Local-energy lower bounds in the S sector of charges −3, −1, +6 with masses 2, 1, 12

Particles 1, 2 and 3 have charges −3, −1, +6 and masses 2, 1, 12, and move in continuous space. With ħ = 1,
H = p₁²/4 + p₂²/2 + p₃²/24 − 18/r₁ − 6/r₂ + 3/r₁₂,
where r₁ and r₂ are measured from particle 3 and p₃ = −p₁ − p₂.
The S sector has L = 0 and even parity. Its continuum starts at E∞ = −277.71428571…, the 1s energy of the pair (1, 3), whose reduced mass is 12/7. Bound the bottom E₁ of its spectrum from below without knowing any higher level, with gaps relative to the binding energy B = E∞ − E₁.

Bounds and the final range are rounded outwards (lower ends down, upper ends up). Gaps come from the printed numbers.

Barta's inequality. Take φ = exp(−S), which needn't be normalizable. Writing ψ = φf gives ⟨H⟩ = ∫ |φ|² Σᵢ|∇ᵢf|²/(2mᵢ) + ⟨Hφ/φ⟩, so E₁ is at least the infimum of the local energy Hφ/φ = V + Σᵢ(ΔᵢS − |∇ᵢS|²)/(2mᵢ). The poles of the potential V cancel if S's slope in each distance is exactly that pair's reduced mass times its attraction, here (12/7) × 18, (12/13) × 6 and −(2/3) × 3. That gives S₀ = (216/7)r₁ + (72/13)r₂ − 2r₁₂ and, with θᵢ the angle at particle i,
Hφ/φ = −27057/91 + (216/7) cos θ₁ + (144/13) cos θ₂ − (1296/91) cos θ₃.
This is least on a straight line, since a stationary triangle would need all three cosines' coefficients to share a strict sign. With particle 1, 2 or 3 in the middle it is −30153/91, −26553/91 or −3135/13, so E₁ ≥ −30153/91. Dropping the repulsion and p₃² gives −342, which is worse. From above, 111 Hylleraas terms give E₁ ≤ −282.0290, which sets the scale B ≈ 4.315.

Cubic corrections. Take S = S₀ + P/(ℓ² + r₁² + r₂²) with ℓ = 0.08, where the cubic P leaves those slopes unchanged wherever two particles meet. Hφ/φ is concave in P, so the best P solves a convex problem. Its terms were dropped one at a time, always the one least missed on a sample of triangles. The table admits them in the reverse order, and gives the best bound so far:
term added | E₁ ≥ | gap/B
r₂(r₁² − r₁₂²) | −30153/91 | 11
r₂² | −313.9 | 7.4
r₁³ | −305.4 | 5.4
[r₁r₂(r₁ + r₂ − r₁₂) + r₁₂(r₁² + r₂²)/2] | −294.2 | 2.8
r₁₂³ | −293.7 | 2.7
r₂³ | −291.85 | 2.3
r₁(r₂² − r₁₂²) | −289.01 | 1.6
r₁² | −286.34 | 1.0
r₁₂² | −285.55 | 0.82
r₁₂(r₁² − r₂²) | −285.46 | 0.80
With all the terms, ℓ = 0.03 gives −286.61, ℓ = 0.2 gives −288.21, ℓ = 0.4 gives −293.2 and ℓ = 0.9 gives −301.8.

Certificates. Clearing denominators turns Hφ/φ − E into a polynomial of degree 11, and its Bernstein coefficients are checked to be nonnegative on boxes of size and shape that cover all triangles, however large. With P's coefficients rounded, which can cost a little,
P = 0.18r₂² − 1.8r₂(r₁² − r₁₂²) proves E₁ ≥ −314.6;
P = 0.089r₂² − 2.6r₁³ − 1.2r₂(r₁² − r₁₂²) + 0.85[r₁r₂(r₁ + r₂ − r₁₂) + r₁₂(r₁² + r₂²)/2] proves E₁ ≥ −294.6;
P = 0.273r₁² + 0.177r₂² − 3.14r₁³ − 1.78r₂³ − 0.911r₁₂³ − 1.15r₁(r₂² − r₁₂²) − 2.19r₂(r₁² − r₁₂²) + 1.8[r₁r₂(r₁ + r₂ − r₁₂) + r₁₂(r₁² + r₂²)/2] proves E₁ ≥ −286.47. On a few triangles, the local energy of S₀ compares as follows with that for the last P, whose three parts use the unrounded slopes:
r₁, r₂, r₁₂ | Hφ/φ for S₀ | S's three slopes | V | terms linear in S | quadratic term | Hφ/φ
0.03, 0.15, 0.12 | −331.4 | 30.9, 4.14, 0.0377 | −615.0 | 629.9 | −298.5 | −283.6
0.03, 0.15, 0.18 | −241.2 | 30.9, 4.69, −0.151 | −623.333 | 625.979 | −276.132 | −273.486
0.06, 0.03, 0.03 | −291.8 | 30.4, 5.92, −1.41 | −400.0 | 430.7 | −291.7 | −261.0
0.06, 0.3, 0.3 | −284.8 | 30.7, 3.63, 0.415 | −310.0 | 310.2 | −285.2 | −285.0
0.09, 0.12, 0.15 | −270.0 | 29.5, 5.23, −0.297 | −230.00 | 218.74 | −264.07 | −275.33
0.12, 0.15, 0.03 | −331.4 | 29.5, 4.83, −1.39 | −90.0 | 111.5 | −293.9 | −272.4
0.15, 0.06, 0.12 | −281.5 | 28.0, 6.14, −0.742 | −195.0 | 205.2 | −250.9 | −240.7
0.18, 0.24, 0.3 | −270.0 | 28.6, 4.92, 0.0418 | −115.00 | 105.65 | −252.69 | −262.04

What holds the cubic bound down at ℓ = 0.08. The dual optimum (uncertified) is a distribution over the triangles where Hφ/φ is least. Each row merges nearby triangles and shows the heaviest:
weight | r₁, r₂, r₁₂
52% | infinitely large, as 0.02 : 0.99 : 1.00
36% | 0.044, 0.155, 0.175
6% | 0.0429, 0.0592, 0.0163 (flat)
3% | infinitely large, as 1.00 : 1.00 : ≈ 0 (flat)
3% | ≈ 0, 0.131, 0.131 (flat)
< 1% | all others

Higher degrees. Take S = S₀ + P/(ℓ² + r₁² + r₂²)ⁿ, with P of degree 2n + 1 and ℓ from a coarse scan:
n | coefficients | ℓ | E₁ ≥ | gap/B | seconds
1 | 10 | 0.08 | −285.46 | 0.80 | 1
2 | 40 | 0.08 | −282.352 | 0.075 | 8
3 | 98 | 0.08 | −282.0796 | 0.012 | 50
So −282.0796 ≤ E₁ ≤ −282.0290. The binding energy lies between 4.3147 and 4.3654.